Ground state of a quantum graph with one independent loop and six Dirichlet ends

The wires are AB, BC, BD, CM, DE, DF, DG, FH, FI, IJ, IK, JM, KL, CO, EO, EO, JO, KO, MO of length 1. On each, the Hamiltonian is −d²/dx². At an end marked O, ψ = 0. At the vertices A to M, ψ is continuous and its outgoing slopes add up to zero. Bound the lowest level λ₁.

Bounds are rounded outwards (lower ones down, upper ones up), and the tabulated energies are rounded up. Gaps come from the printed bounds.

The total length is 19, and cutting AB, DG, FH or KL would isolate a part from O, so rearrangement onto an interval with one free end gives λ₁ ≥ π²/1444 ≥ 0.00683.

The torsion function w solves −w″ = 1. Its vertex values, named after the vertices, obey Σ(own − neighbour's)/ℓ = Σℓ/2, summed over a vertex's wires, of lengths ℓ:

2A − 2B = 1
−2A + 6B − 2C − 2D = 3
−2B + 6C − 2M = 3
−B + 4D − E − F − G = 2
−2D + 6E = 3
−2D + 6F − 2H − 2I = 3
−2D + 2G = 1
−2F + 2H = 1
−2F + 6I − 2J − 2K = 3
−2I + 6J − 2M = 3
−2I + 6K − 2L = 3
−2K + 2L = 1
−2C − 2J + 6M = 3

So (A, B, C, D, E, F, G, H, I, J, K, L, M) = (2559, 2332, 1374, 2382, 1021, 2658, 2609, 2885, 2026, 1272, 1467, 1694, 1109)/454.

wire | ℓ | w, with x from the first end | maximum | ∫w | ∫w²
AB | 1 | 2559/454 − x²/2 | 5.637 at A | 5.470 | 29.94
BC | 1 | 1166/227 − 731x/454 − x²/2 | 5.137 at B | 4.165 | 17.72
BD | 1 | 1166/227 + 277x/454 − x²/2 | 5.323 at x = 277/454 | 5.275 | 27.83
CM | 1 | 687/227 − 19x/227 − x²/2 | 3.026 at C | 2.818 | 7.97
DE | 1 | 1191/227 − 567x/227 − x²/2 | 5.247 at D | 3.831 | 15.43
DF | 1 | 1191/227 + 503x/454 − x²/2 | 5.855 at F | 5.634 | 31.77
DG | 1 | 1191/227 + x − x²/2 | 5.747 at G | 5.580 | 31.16
FH | 1 | 1329/227 + x − x²/2 | 6.355 at H | 6.188 | 38.31
FI | 1 | 1329/227 − 405x/454 − x²/2 | 5.855 at F | 5.242 | 27.64
IJ | 1 | 1013/227 − 527x/454 − x²/2 | 4.463 at I | 3.715 | 14.04
IK | 1 | 1013/227 − 166x/227 − x²/2 | 4.463 at I | 3.930 | 15.57
JM | 1 | 636/227 + 32x/227 − x²/2 | 2.812 at x = 32/227 | 2.706 | 7.33
KL | 1 | 1467/454 + x − x²/2 | 3.731 at L | 3.565 | 12.73
CO | 1 | 687/227 − 1147x/454 − x²/2 | 3.026 at C | 1.597 | 3.31
EO | 1 | 1021/454 − 397x/227 − x²/2 | 2.249 at E | 1.208 | 1.88
EO | 1 | 1021/454 − 397x/227 − x²/2 | 2.249 at E | 1.208 | 1.88
JO | 1 | 636/227 − 1045x/454 − x²/2 | 2.802 at J | 1.484 | 2.86
KO | 1 | 1467/454 − 620x/227 − x²/2 | 3.231 at K | 1.699 | 3.76
MO | 1 | 1109/454 − 441x/227 − x²/2 | 2.443 at M | 1.305 | 2.20

For a positive function, the least value of −w″/w is a lower bound (Barta), so λ₁ ≥ 1/max w ≥ 0.1573. As a trial state, w gives λ₁ ≤ ∫w/∫w² ≈ 66.62/293.3, at most 0.2272.

Grounding one more vertex (ψ = 0 there) gives a lowest level of at most λ₂. The new torsion function peaks at 5.432 for A, 4.584 for B, 5.534 for C, 2.873 for D, 5.481 for E, 3.764 for F, 4.749 for G, 4.634 for H, 4.563 for I, 5.253 for J, 89/17 for K, 5.834 for L and 5.774 for M. With D grounded it has A = 129/55, B = 203/110, C = 93/55, E = 1/2, F = 261/110, G = 1/2, H = 158/55, I = 151/55, J = 219/110, K = 261/110, L = 158/55, M = 19/11 and peaks at H and at L, so Barta gives λ₂ ≥ 0.348.

The energy of w is 66.62/293.3 ≈ 0.2271, and its variance is 19/293.3 − 0.2271² ≈ 0.0132. Temple's bound is 0.2271 − 0.0132/(0.348 − 0.2271), so λ₁ ≥ 0.1179, no better than Barta's 0.1573. Each further step solves −v″ = w and replaces w by v. The table gives its energy and variance, and Temple's bound both with λ₂ ≥ 0.348 and with λ₂ ≥ 0.546, which an exact count of levels proves.

step | upper | variance | lower, with 0.348 | with 0.546 | smaller gap/upper | time so far
1 | 0.2272 | 0.0132 | 0.1179 | 0.1857 | 18% | <1 ms
2 | 0.21975 | 0.000271 | 0.21763 | 0.21891 | 0.38% | 3 ms
3 | 0.219362 | 1.79×10⁻⁵ | 0.219222 | 0.219307 | 0.025% | 6 ms
4 | 0.2193308 | 1.61×10⁻⁶ | 0.2193182 | 0.2193258 | 0.0023% | 10 ms